Closed-form bounds for a benzenoid C₃₄H₂₀ hydrocarbon of eight rings in the Hubbard model

The molecule is C₃₄H₂₀, with the SMILES c1ccc2cc3c(ccc4c3ccc3c5cc6ccccc6cc5c5ccccc5c43)cc2c1. Its 34 carbons, numbered in that order, have one π orbital each, and the 41 bonds are 1–2–…–31, 32–33–34, 1–34, 4–33, 6–11, 7–32, 10–31, 14–31, 15–24, 17–22 and 25–30. The Hamiltonian is H = −t Σ hᵢⱼ + U Σ nᵢ↑nᵢ↓, where hᵢⱼ = Σσ (c†ᵢσ cⱼσ + h.c.) hops along a bond. Here t = 1 and U = 12, so energies are in units of t.

We bracket E₀, the lowest energy of this finite lattice model with 34 π electrons, from the bond graph and its spectrum. Working figures are rounded, while bounds come from interval arithmetic.

Bounds are rounded outwards (lower ones down, upper ones up), and working figures to the nearest. Gaps and percentages come from the printed bounds.

The graph is bipartite, with the 17 atoms 1, 3, 5, 7, 9, 11, 13, 15, 17, 19, 21, 23, 25, 27, 29, 31 and 33 on one sublattice and 17 on the other, so by Lieb's theorem the ground state has spin 0. Its adjacency matrix A has no zero eigenvalues, and the eigenvalues are ±x, where y = x² solves y¹⁷ − 41y¹⁶ + 758y¹⁵ − … − 2116 = 0. So x = 2.6096, 2.4337, 2.2369, 2.0895, 1.8553, 1.6860, 1.5041, 1.4142, 1.2958, 1.2796, 1.1711, 1.0682, 1, 0.7959, 0.6908, 0.4764 and 0.4287. Dropping the repulsion gives E₀ ≥ −2Σx ≥ −48.072.

At half filling the repulsion equals 6Σ(nᵢ − 1)². Give each atom all of its repulsion and half of each hop. Its d neighbours act as one orbital with hopping √d/2, so that star's lowest energy is 3 − √(9 + d). With 20 of degree 2 and 14 of degree 3, E₀ ≥ −20×0.3167 − 14×0.4642 = −12.8328.

Langer and Mattis's bound splits H − 102 by spin, into two copies of Tσ + 3Σsᵢ(nᵢσ − ½), where Tσ is one spin's hopping and sᵢ = 2nᵢ,−σ − 1 = ±1 is conserved. With s the diagonal matrix of those signs, each is at least −½tr√(A² + 9 − 3(As + sA)). Changing sign on one sublattice reverses only the last term, so by concavity it can be dropped:
E₀ ≥ 102 − tr√(A² + 9) ≈ 102 − 2(3.9762 + 3.8630 + 3.7422 + 3.6560 + 3.5273 + 3.4413 + 3.3559 + 3.3166 + 3.2679 + 3.2615 + 3.2205 + 3.1845 + 3.1623 + 3.1038 + 3.0785 + 3.0376 + 3.0305) = −12.4512, and the certified bound is E₀ ≥ −12.452.

For upper bounds, let the two spins fill the negative levels of −A with opposite staggered potentials ±Δ. At Δ = 5.8, with ω = √(x² + Δ²), each eigenvalue ±x contributes −x²/ω to the hopping energy and Δ/ω to the total staggered moment.

x | eigenvalues | ω | x²/ω | Δ/ω
2.6096 | 2 | 6.360 | 1.071 | 0.912
2.4337 | 2 | 6.290 | 0.942 | 0.922
2.2369 | 2 | 6.216 | 0.805 | 0.933
2.0895 | 2 | 6.165 | 0.708 | 0.941
1.8553 | 2 | 6.090 | 0.565 | 0.952
1.6860 | 2 | 6.040 | 0.471 | 0.960
1.5041 | 2 | 5.992 | 0.378 | 0.968
1.4142 | 2 | 5.970 | 0.335 | 0.972
1.2958 | 2 | 5.943 | 0.283 | 0.976
1.2796 | 2 | 5.939 | 0.276 | 0.977
1.1711 | 2 | 5.917 | 0.232 | 0.980
1.0682 | 2 | 5.898 | 0.193 | 0.983
1.0000 | 2 | 5.886 | 0.170 | 0.985
0.7959 | 2 | 5.854 | 0.108 | 0.991
0.6908 | 2 | 5.841 | 0.082 | 0.993
0.4764 | 2 | 5.820 | 0.039 | 0.997
0.4287 | 2 | 5.816 | 0.032 | 0.997

The hopping energy is −13.380, and the moment per atom is m = 0.9670. Each atom's double occupancy is (1 − mᵢ²)/4, and uneven moments only lower the total, so this spin-density wave's repulsion is at most 102(1 − m²) ≈ 6.621, and E₀ ≤ −6.758. A self-consistent unrestricted determinant reaches −6.762.

A product of singlets puts the six-electron ground state on the hexagons {1, 2, 3, 4, 33, 34}, {10, 11, 12, 13, 14, 31}, {15, 16, 17, 22, 23, 24} and {25, 26, 27, 28, 29, 30} (at most −1.3998 each) and the two-electron one on 5–6, 7–32, 8–9, 18–19 and 20–21 (6 − √40 = −0.32456 each). The other 12 bonds average to zero, so E₀ ≤ −7.221.

With the product of singlets, −12.452 ≤ E₀ ≤ −7.221, a gap of 72% of that state's binding energy from separate atoms. The ground state is also a trial state at any other U′, with energy E₀ + (U′ − 12)D, where D = Σ⟨nᵢ↑nᵢ↓⟩. Langer and Mattis's bound is −20.895 at U′ = 6 and −4.325 at U′ = 37.5, so (−4.325 + 7.221)/25.5 ≤ D ≤ (−7.221 + 20.895)/6. The mean double occupancy D/34 therefore lies between 0.003 and 0.068.